Glauber dynamics of the hard-core gas on the body-centred cubic lattice

Every site of the body-centred cubic lattice (each site has 8 neighbours) has a particle (●) or none (○). A configuration's weight has a factor 0 per bond with both ends occupied and 1/3 per particle. At rate 1 each site is redrawn given the rest. Bound the generator's least nonzero decay rate Δ, for all large periodic systems whose sides are multiples of 6 cells.

All bounds and ranges are rounded outwards (lower limits down, upper ones up).

Dobrushin's bound. A one-site difference between two coupled copies heals at rate 1. It spreads to a neighbour no faster than its influence, the total variation by which it changes that neighbour's law. So Δ ≥ 1 − Σ influence. Throughout, outside neighbours are treated as independent, even if shared or adjacent, which only adds cases. A site's law, as one neighbour (the partner) changes, with one row for each value of its odds:
other neighbours | odds ●:○ without the partner | P(●) if the partner is ●, ○ | influence
●●●●●●● | 0:1 | 0, 0 | 0
○○○○○○○ | 1:3 | 0, 1/4 | 1/4
Here 1 − (8·1/4) is −1, so it fails.

Pairs. Minus the generator is a sum H of projectors hₓ = 1 − (conditional average over site x), which commute unless adjacent, so H² ≥ H + Σ{h,h′} over bonds. Also {h,h′} ≥ −c(h + h′), with c the two sites' maximal correlation given the rest. The largest distinct values:
their odds without each other | joint weights | c²
1:3, 1:3 | [[0,1], [1,3]] | 1²/(1·4·1·4) = 1/16
So the largest c equals the largest influence, and this gains nothing on Dobrushin.

Clusters. A semidefinite program shares the products in H² among the bonds and the connected sets of k sites, so that each set's Σb{h,h′} + Σah is ≥ 0 for every boundary. Then Δ ≥ 1 − Σa, summed over the sets that contain a site.
k | shapes | boundary cases | Δ ≥ (each a constant) | Δ ≥ (each a depends on the neighbours) | unknowns in the latter | seconds
2 | 1 | 2 | fails (≈ −1.0) | fails (≈ −1.0) | 1 | 0.02
3 | 1 | 7 | fails (≈ −0.75) | fails (≈ −0.75) | 5 | 0.1
4 | 3 | 23 | fails (≈ −0.55) | fails (≈ −0.55) | 14 | 0.2

Upper bound. Δ ≤ ⟨H²⟩/⟨H⟩ for any test function. Take Σεₓuₓ, with u = 1, 0 on ●, ○ and ε alternating in sign. With dₓ = hₓuₓ, the ratio is 1 + 2Σ_bonds Re(ε*ε′)⟨dd′⟩/Σ_sites |ε|²⟨d²⟩. Each average lies between its extremes over all boundary conditions of a surrounding patch:
patch | ⟨d²⟩ | ⟨dd′⟩ | Δ ≤
16 sites (0.2 s) | 0.024 to 0.188 | 0.0017 to 0.0376 | 0.928
20 sites (3 s) | 0.024 to 0.188 | 0.0017 to 0.0376 | 0.928
Per cell, the last is 1 + (−8·0.0017)/(0.188). So Δ ≤ 0.928, and none of these lower bounds is positive.